How much charge puts CB¹⁰⁺'s 1sσ level at −625/18?

An electron in ℝ³ has H = −½Δ − λ(6/r_A + 5/r_B) in atomic units, with A and B fixed 0.12 apart. 1sσ is the lowest level with axial angular momentum 0. We enclose the coupling λ at which its energy is −625/18.

Bounds are rounded outwards (lower ones down, upper ones up), and the denominator ⟨P·WP⟩ is rounded down. Gaps come from the printed bounds.

Put ξ = (r_A+r_B)/0.12, η = (r_B−r_A)/0.12 and ψ = e^(−0.5ξ)P(ξ,η). Times 2r_Ar_B, the equation becomes LP = λWP, with W = 1.32ξ + 0.12η ≥ 1.2 and
LP = −(ξ²−1)(P_ξξ − P_ξ) − 2ξ(P_ξ − 0.5P) − (1−η²)(P_ηη − 0.25P) + 2ηP_η.
L is symmetric for the weight e^(−ξ), under which ξ and η are independent, with ⟨ξ⟩ = 2, ⟨ξ²⟩ = 5, ⟨ξ³⟩ = 16, ⟨ξ⁴⟩ = 65, ⟨η²⟩ = 1/3, ⟨η⁴⟩ = 1/5, ⟨η⁶⟩ = 1/7 and ⟨η⁸⟩ = 1/9.

λ is the lowest eigenvalue of this problem, and Temple's bound needs a floor ρ under the second. The values of 1/λ are the eigenvalues of the attraction relative to −½Δ + 625/18. For one charge Z they are (3/25)Z times 1 (once), 1/2, 1/3, …, from hydrogen's levels at m = 0. By Weyl's inequality, the sum's second is at most A's second plus B's first. So 1/λ₂ ≤ (18/25)(1/2) + (3/5)(1), and ρ = 25/24 will do. Adding the two top ones already gives λ ≥ 25/33.

L acts as
L(1) = 0.25 + ξ − 0.25η²,
L(η²) = −2 + 6.25η² + ξη² − 0.25η⁴,
L(ξ) = −1 − 1.75ξ + 2ξ² − 0.25ξη²,
L(η) = 2.25η + ξη − 0.25η³,
so P = 43 + ξ + 2η + 2η² has LP = 5.75 + 41.25ξ + 4.5η + 2ξ² + 2ξη + 1.75η² + 1.75ξη² − 0.5η³ − 0.5η⁴ and WP = 56.76ξ + 5.16η + 1.32ξ² + 2.76ξη + 0.24η² + 2.64ξη² + 0.24η³.
Then ⟨P·LP⟩/⟨P·WP⟩ ≈ 4622.257/5643.264, the mean, is between 0.81907 and 0.81908, so λ ≤ 0.81908. The residual f = LP − 0.82WP is
5.75 − 5.2932ξ + 0.2688η + 0.9176ξ² − 0.2632ξη + 1.5532η² − 0.4148ξη² − 0.6968η³ − 0.5η⁴.
Averaged over η, f² is about 38.173 − 67.056ξ + 40.858ξ² − 9.9678ξ³ + 0.84199ξ⁴, and its exact coefficients give ⟨f²⟩ ≤ 3.60. The variance is at most ⟨f²/W⟩/⟨P·WP⟩, and W ≥ 1.2 puts that under 3.60/(1.2×5643.264) ≤ 0.000532. Temple's bound, mean − variance/(ρ − mean), is λ ≥ 0.81907 − 0.000532/(25/24 − 0.81908) ≥ 0.8166.

Goerisch's device recovers what W ≥ 1.2 wastes: for any polynomial w, ⟨f²/W⟩ ≤ 2⟨fw⟩ − ⟨Ww²⟩ + ⟨(f−Ww)²⟩/1.2. From 3.00 at w = 0, the best w of degrees (0,1) in ξ and η gives 2.91 (λ ≥ 0.81675), (1,2) gives 1.56 (λ ≥ 0.81782), (1,4) gives 1.56 (λ ≥ 0.81782), (2,6) gives 1.07 (λ ≥ 0.81821) and (4,8) gives 0.849 (λ ≥ 0.81839).

At w = 0, dropping any term but the 43 from 43 + ξ + 2η + 2η² leaves [0.809, 0.820] without 2η², [0.8099, 0.8198] without ξ and [0.8128, 0.8197] without 2η.

Lehmann's method maximizes Temple's bound over all P of given degrees in ξ and η, still with ρ = 25/24. The small w has the same degrees as P, and the large w, which the gap refers to, one more in ξ and two more in η. Each row raises whichever degree turns out to help more.
degrees | λ ≥ (small w) | λ ≥ (large w) | λ ≤ | gap/λ | time
(0,0) | 0.801 | 0.809 | 0.821 | 1.5% | 2 ms
(1,0) | 0.8067 | 0.8128 | 0.8201 | 0.89% | 3 ms
(1,1) | 0.8103 | 0.8143 | 0.8195 | 0.63% | 6 ms
(1,2) | 0.81790 | 0.81828 | 0.81906 | 0.095% | 10 ms
(2,2) | 0.81871 | 0.81880 | 0.81901 | 0.026% | 20 ms
(3,2) | 0.818905 | 0.818935 | 0.819001 | 0.0081% | 50 ms
(4,2) | 0.818960 | 0.818973 | 0.818999 | 0.0032% | 60 ms
(5,2) | 0.818977 | 0.818985 | 0.818999 | 0.0017% | 0.2 s
(5,3) | 0.8189868 | 0.8189900 | 0.8189980 | 0.00098% | 0.3 s

By scaling, charges 6 and 5 at the distance 0.12λ have the energy (−625/18)/λ². By the virial theorem, distance times energy falls as they part, so CB¹⁰⁺ at 0.12 has 1sσ below (−625/18)/0.818998 ≤ −42.39.